Ground-state energy in the plane of matter with the Yukawa repulsion exp(−2r)/r

Identical classical particles lie in the plane at mean density 1, with the pair energy v(r) = exp(−2r)/r. Bound e₀, the infimum of the energy per particle e over all periodic configurations, with any cell and any number of particles in it.

Bounds are rounded outwards (lower ones down, upper ones up). Gaps come from the printed bounds.

The potential is a mixture of Gaussians, v = ∫ exp(−τr²) dμ with dμ = exp(−1/τ) dτ/√(πτ). Each is positive and has a positive transform, so it contributes at least the larger of 0 and [(π/τ) − 1]/2. So split v at τ = π into the narrow part s and the wide part w, with ŵ(k) = ∫₀^π (π/τ) exp(−π²k²/τ) dμ. Poisson summation gives
e = b + ½ Σ n s(r) + ½ Σ m ŵ(k),
where n is the mean number of partners at distance r, m ≥ 0 is the Bragg intensity at |k| > 0 (1 for each reciprocal vector of a lattice), and transforms use exp(−2πik·x). Both sums are nonnegative, as in Onsager's argument, so e₀ ≥ b = [ŵ(0) − w(0)]/2 ≈ (1.33498 − 0.60488)/2, which rounds down to 0.365050.

Crystals, with both sums taken over all shells and their tails bounded:
crystal | first two r (n) | ½ Σ n s | first two k (m) | ½ Σ m ŵ | e, at most
triangular | 1.075 (6), 1.861 (6) | 0.01520 | 1.075 (6), 1.861 (6) | 0.01330 | 0.39355
square | 1 (4), 1.414 (4) | 0.019292 | 1 (4), 1.414 (4) | 0.016632 | 0.40098
honeycomb | 0.877 (3), 1.52 (6) | 0.03750 | 0.76 (1.5), 1.316 (6) | 0.03701 | 0.43956
kagome | 0.931 (4), 1.612 (4) | 0.032968 | 0.62 (0.67), 1.075 (0.67) | 0.043063 | 0.44109
Carried to more digits, the first has e ≤ 0.39354284894.

The sums can't both be small. For any radial Schwartz function g, Σ n g(r) − Σ m ĝ(k) = ĝ(0) − g(0), so g ≤ s and ĝ ≥ −ŵ give Cohn and Kumar's bound e₀ ≥ b + [ĝ(0) − g(0)]/2. One shell, the same in r and k, satisfies this identity for every cubic in x = πr² times e⁻ˣ if 2x² − 9x + 6 = 0 and n = m = eˣ/(2x − 1). The larger root is x = 3.686, so r = 1.0832 and n = 6.260. A cubic can thus gain at most (6.260/2)(0.004704 + 0.004123), which rounds up to 0.0277. With x = πr² and y = πk², the transform takes x, x², x³ times e⁻ˣ to 1 − y, 2 − 4y + y², 6 − 18y + 9y² − y³ times e⁻ʸ. So
g = (−0.009752 + 0.02918x + 0.04099x² − 0.009332x³) e⁻ˣ has
ĝ = (0.045416 − 0.025164y − 0.042998y² + 0.009332y³) e⁻ʸ.
Interval arithmetic proves both inequalities for this pair, which gains 0.027584: e₀ ≥ 0.39263.

Optimized polynomials, verified in the same way. Gaps are relative to the upper bound. The shells (uncertified) are the first with a weight over 0.001 in the relaxed optimum, the cheapest n, m ≥ 0 that obey Poisson's formula to that degree. No configuration need have them.
degree | r (n) | k (m) | lower bound | gap | seconds
3 | 1.083 (6.26) | 1.083 (6.26) | 0.392678 | 0.22% | 0.07
7 | 1.075 (6.03), 1.92 (9.31) | 1.075 (6.03), 1.92 (9.31) | 0.3934571 | 0.022% | 0.1
11 | 1.075 (6.01), 1.884 (7.32) | 1.075 (6.01), 1.884 (7.32) | 0.3935170 | 0.0066% | 0.2
19 | 1.075 (6), 1.861 (6) | 1.075 (6), 1.861 (6) | 0.393542794 | 1.4×10⁻⁵% | 0.3
31 | 1.075 (6), 1.861 (6) | 1.075 (6), 1.861 (6) | 0.39354284880 | 3.6×10⁻⁸% | 0.6
So 0.39354284880 ≤ e₀ ≤ 0.39354284894.

With the g of degree 31, Σ n (s − g) is at most twice the gap of 1.4×10⁻¹⁰ in any configuration at least as good as the best crystal here. For r ≤ 0.85, s − g ≥ 0.013, so a particle averages at most 2.2×10⁻⁸ partners there, where an ideal gas has 2.3. For r ≤ 0.95, s − g ≥ 0.0027, so a particle averages at most 1.1×10⁻⁷ partners there, where an ideal gas has 2.8. For 1.25 ≤ r ≤ 1.55, s − g ≥ 0.00048, so a particle averages at most 5.9×10⁻⁷ partners there, where an ideal gas has 2.6.